Grand potential of free fermions on the medial trellis lattice at T = 1/2

The infinite medial trellis lattice has sites A to E in each cell (r₁,r₂). The bonds are A–B, A–B(1,0), A–D(1,−1), A–E(0,−1), B–C, B–C(−1,0), C–D, C–E, D–E, D–E(−1,0) and their translates, where a bare letter means cell 0. Spinless fermions hop with the one-particle matrix h, whose elements are −1 on every bond, with site energies 1 on A, C and −1 on B, D, E measured from the chemical potential. With Boltzmann's constant 1, bound W = −1/10 − T ln 2 − Ω, where Ω is the grand potential per site.

Bounds are rounded outwards (lower ones down, upper ones up), and the gaps between them come from the printed numbers.

Over h's eigenvalues ε, Ω = ⟨ε⟩/2 − T⟨ln 2cosh(ε/2T)⟩. So W is the mean of g(x) = (1/2) ln cosh(√x) over the spectrum of x = h². As a sum of T ln(1 + x/ν²) over Matsubara frequencies ν, g has derivatives of alternating sign. The largest absolute row sum of h is 5, so x ≤ 25.

Summing the squares in a row of hᵏ gives the diagonal of h²ᵏ.
At A and C, h²: 5×1² = 5; h⁴: 5² + 2² + 10×1² = 39; h⁶: 4×9² + 2×4² + 3² + 8×2² + 10×1² = 407.
At B, h²: 5×1² = 5; h⁴: 5² + 2×2² + 8×1² = 41; h⁶: 4×9² + 5² + 4×3² + 12×2² + 8×1² = 441; h⁸: 41² + 2×24² + 4×19² + 4×16² + 4×6² + 4×4² + 12×3² + 4×2² + 8×1² = 5641.
At D and E, h²: 5×1² = 5; h⁴: 5² + 2×3² + 10×1² = 53; h⁶: 13² + 2×11² + 2×9² + 2×5² + 2×4² + 2×3² + 6×2² + 8×1² = 705.

For k = 0, 1, …, the moments mₖ = ⟨xᵏ⟩ begin 1, 5, 45, 533, 7277, 107605, 8359473/5, 134262489/5. The means of (25 − x)xᵏ begin 20, 80, 592, 6048, 74320, 5091152/5.

A Gauss, Radau or Lobatto rule replaces the spectrum by a few weighted nodes with the same moments up to order K, fixing none, one or both ends of x's range as nodes. The others are the roots of a polynomial that is orthogonal under the weight which vanishes at those ends. The rule integrates a Hermite interpolant of g, whose remainder has one sign, so rules with a node at 0 give lower bounds and the others upper bounds.
K = 1: Lobatto gives (4/5) g(0) + (1/5) g(25), so W ≥ 0.430.
   Gauss gives g(5), so W ≤ 0.778.
K = 2: Radau gives (4/9) g(0) + (5/9) g(9), so W ≥ 0.641.
   Radau gives (20/21) g(4) + (1/21) g(25) ≈ 0.631 + 0.103, so W ≤ 0.734.
K = 3: Lobatto gives (68/185) g(0) + (250/407) g(37/5) + (1/55) g(25) ≈ 0 + 0.624 + 0.039, so W ≥ 0.663.
   Gauss, from the roots of 5x² − 77x + 160, gives 0.7584 g((77 − √2729)/10) + 0.2416 g((77 + √2729)/10) ≈ 0.350 + 0.351, so W ≤ 0.701.
K = 4: Radau, from the roots of 40x² − 775x + 2711, gives (636/2711) g(0) + 0.6192 g(4.581) + 0.14624 g(14.794) ≈ 0 + 0.4523 + 0.2306, so W ≥ 0.682.
   Radau, from the roots of 85x² − 1150x + 2084, gives 0.700321 g(2.15563) + 0.29367 g(11.374) + 0.006009 g(25) ≈ 0.28950 + 0.39360 + 0.01294, so W ≤ 0.697.
K = 5: Lobatto, from the roots of 521x² − 9239x + 28981, gives 0.2056 g(0) + 0.61298 g(4.0717) + 0.17925 g(13.661) + 0.002214 g(25) ≈ 0 + 0.41138 + 0.26919 + 0.00477, so W ≥ 0.6853.
   Gauss, from the roots of 53x³ − 1312x² + 7983x − 9124, gives 0.53402 g(1.4825) + 0.37123 g(7.2455) + 0.094753 g(16.027) ≈ 0.16245 + 0.37182 + 0.15684, so W ≤ 0.6912.
K = 6: Radau, from the roots of 11405x³ − 334360x² + 2725980x − 5489881, gives 0.1507 g(0) + 0.5488 g(3.013) + 0.2335521 g(9.517252) + 0.0669397 g(16.7868) ≈ 0 + 0.294499 + 0.279556 + 0.113941, so W ≥ 0.6879.
   Radau, from the roots of 2955x³ − 67885x² + 373855x − 379616, gives 0.4852 g(1.309) + 0.3966 g(6.454) + 0.1174 g(15.21) + 0.0007749 g(25) ≈ 0.1328 + 0.3676 + 0.1883 + 0.0017, so W ≤ 0.6904.

Gaps are relative to the last row's midpoint, W ≈ 0.689, and some odd K are skipped.
K | W ≥ | W ≤ | gap/W
6 | 0.6879 | 0.6904 | 0.36%
7 | 0.68831 | 0.68932 | 0.15%
8 | 0.68869 | 0.68916 | 0.068%
10 | 0.688845 | 0.688934 | 0.013%
12 | 0.688876 | 0.688895 | 0.0028%
14 | 0.6888828 | 0.6888868 | 0.00058%
16 | 0.68888400 | 0.68888485 | 0.00012%
17 | 0.68888410 | 0.68888448 | 5.5×10⁻⁵%
These rules and 20 exact moments took 0.3 s. The high-temperature series begins 5/4 − 15/8 + 533/90 − 123709/5040 ≈ −19.25, with growing terms. At K = 8, knowing only x ≤ 50 gives W ≤ 0.68924, and having no ceiling W ≤ 0.68932, which multiply the gap by 1.2 and 1.3.

The derivatives of ½√x tanh(√x/2T) and of √x alternate too. At K = 17, the first gives the energy −1.0478995 ≤ ⟨H − μN⟩ ≤ −1.0478949 per site, hence for the entropy s = (⟨H − μN⟩ − Ω)/T, 0.1751163 ≤ s ≤ 0.1751264. The second gives −1.1003 ≤ Ω ≤ −1.0948 at T = 0.